Two qubits with ZZ coupling, and two modes with anisotropic and bond coupling

With Pauli matrices X, Y, Z and untruncated oscillators a and b, in units of a's quantum,
H = −0.25Z₁Z₂ + a†a + 2b†b + [(0.4X₂ + 0.2iY₂)a† + h.c.] + 0.6Z₁Z₂(b + b†).
Bound the ground energy E from below, by sums of squares and by constraints on the ground state's moments.

Bounds are rounded outwards (lower ones down, upper ones up). Gaps and percentages come from the printed numbers, unless stated otherwise.

H is real and commutes with Z₁ and Z₂(−1)^(a†a). A Ritz state with up to 6 quanta gives E ≤ −0.61247016, which is S ≈ 0.362 below the uncoupled level at −0.250. Dropping the squares A†A with A = 0.4X₂ + 0.2iY₂ + a and 2A†A with A = 0.3Z₁Z₂ + b leaves −0.38 + 0.16Z₂ − 0.25Z₁Z₂, so E ≥ −0.7900, a gap of 0.49 S.

Any other squares A†A may be dropped too, if what remains acts on the qubits alone. Letting A combine a, a†, b, b† and qubit operators of the same symmetry gives −0.6646, closing 71% of that gap. Further terms in A, the best pair first, with the runners-up in brackets:
iY₂a and iY₂a†: −0.6353, 87% closed (in their place, the pair with iY₂b would reach about −0.6353 and that with iZ₁Y₂b −0.6353).
Z₁X₂a and Z₁X₂a†: −0.6161, 98% closed (in their place, the pair with X₂a would reach about −0.6161 and that with Z₂a −0.6234).
Z₂b and Z₂b†: −0.6135, 99% closed (in their place, the pair with Z₁Z₂b would reach about −0.6135 and that with X₂a −0.6161).

Pruned and rounded, such a certificate is H = R + Σ Qᵢⱼvᵢ†vⱼ, with Q positive semidefinite and given by its lower triangle:
v = (Z₁, Z₂, Z₁Z₂, b, b†, iY₂a, iY₂a†, Z₁X₂a, Z₁X₂a†),
Q = [0.105; −0.141, 0.252; 0, 0, 0.219; −0.01, 0.03, 0.581, 1.988; 0.01, −0.03, 0.019, 0, 0.012; −0.136, 0.286, 0.018, −0.01, −0.029, 0.372; −0.035, 0.061, −0.018, −0.029, −0.01, 0.065, 0.018; 0.023, 0.056, −0.157, −0.012, −0.074, 0.016, 0.036, 0.588; 0.03, −0.045, 0.043, 0.074, 0.012, −0.036, −0.016, −0.065, 0.022].
Expanding reproduces H's terms with oscillators, for example:
X₂a: 0.023 + 0.03 + 0.286 + 0.061 = 0.4
iY₂a: −0.157 − 0.043 = −0.2
Z₁Z₂b: 0.581 + 0.019 = 0.6
a†a: 0.372 + 0.018 + 0.588 + 0.022 = 1
b†b: 1.988 + 0.012 = 2
Z₁b: −0.01 + 0.01 = 0
Z₂b: 0.03 − 0.03 = 0
Z₁X₂a: 0.018 − 0.018 = 0
iZ₁Y₂a: −0.136 + 0.035 + 0.056 + 0.045 = 0
a²: 0.065 − 0.065 = 0
What remains is R = −0.628, so E ≥ −0.628. This short version closes 91% of the first gap.

Allowing every A that is linear in the oscillators is the same as minimizing ⟨H⟩ over moments of degree 2 with all ⟨A†A⟩ ≥ 0, and gives −0.6135. An eigenstate also has ⟨[H, O]⟩ = 0, which that optimum violates. Of the most violated cases, these four gain most, with shares from unrounded bounds:
[H, Z₁Z₂b] = −0.6 − 2Z₁Z₂b + 0.4(Z₁X₂ab − Z₁X₂a†b) − 0.8i(Z₁Y₂ab + Z₁Y₂a†b) has the mean 0.0099. Imposed alone, it closes 3.4% of what is left.
[H, Z₂b] = −0.6Z₁ − 2Z₂b + 0.4(X₂ab − X₂a†b) − 0.8i(Y₂ab + Y₂a†b) has the mean −0.0099. Imposed alone, it closes 3.4% of what is left.
[H, iZ₁Y₂a] = 0.2Z₁ − 0.4Z₁Z₂ − 0.5X₂a − iZ₁Y₂a + 1.2(X₂ab + X₂b†a) − 0.8(Z₁Z₂a² + Z₁Z₂a†a) has the mean −0.0041. Imposed alone, it closes under 1% of what is left.
[H, iY₂a] = 0.2 − 0.4Z₂ − iY₂a − 0.5Z₁X₂a − 0.8(Z₂a² + Z₂a†a) + 1.2(Z₁X₂ab + Z₁X₂b†a) has the mean 0.0041. Imposed alone, it closes under 1% of what is left.
A ground state has ⟨O†[H, O]⟩ ≥ 0 as well, since O cannot lower its energy. The cases that limit the fourth moments are
O = a²: ⟨0.8X₂a†²a + 0.4iY₂a†²a + 2a†²a²⟩ ≤ 0.
O = ab: ⟨0.4X₂a†b†b + 0.2iY₂a†b†b + 0.6Z₁Z₂a†b†a + 3a†b†ab⟩ ≤ 0.
O = b²: ⟨1.2Z₁Z₂b†²b + 4b†²b²⟩ ≤ 0.

In the table O runs over the products whose commutator fits the degree, and ⟨Oᵢ†[H, Oⱼ]⟩ is a positive matrix.
constraints | moments | lower bound | gap/S | time
degree 2: squares | 35 | −0.6135 | 0.0028 | 20 ms
and [H, O] | 35 | −0.61337 | 0.0025 | 20 ms
and O†[H, O] | 35 | −0.61337 | 0.0025 | 40 ms
degree 4: squares alone | 151 | −0.6135 | 0.0028 | 0.1 s
and O†[H, O] for O = a², ab, b² | 151 | −0.6124738 | 1.0e-5 | 0.1 s
and [H, O] | 151 | −0.6124723 | 5.9e-6 | 0.1 s
and O†[H, O] | 151 | −0.61247081* | 1.8e-6 | 0.3 s
*Proved, but the solver was too inaccurate to tell whether these constraints give more.
Squares of degree 4 alone gain nothing, as their quartic terms cannot cancel. The solver's residuals are bounded with the ground state's ‖aᵏψ‖ ≤ 0.6ᵏ and ‖bᵏψ‖ ≤ 0.3ᵏ, which follow from taking those powers for O. Maximizing ⟨H⟩ under the last row's constraints gives E ≤ −0.6124684 with no trial state.

With ⟨H⟩ held below the Ritz bound, the sixth row encloses these moments of the equal mixture of ground states:
moment | first row's optimum (uncertified) | proved
⟨Z₁Z₂⟩ | 0.810 | [0.8133, 0.8134]
⟨X₂a⟩ | −0.299 | [−0.2969, −0.2968]
⟨iY₂a⟩ | 0.260 | [0.2598, 0.2599]
⟨Z₁Z₂b⟩ | −0.253 | [−0.2503, −0.2502]
⟨a²⟩ | 0.068 | [0.0667, 0.0668]
⟨a†a⟩ | 0.099 | [0.0973, 0.0974]
⟨b†b⟩ | 0.068 | [0.0676, 0.0677]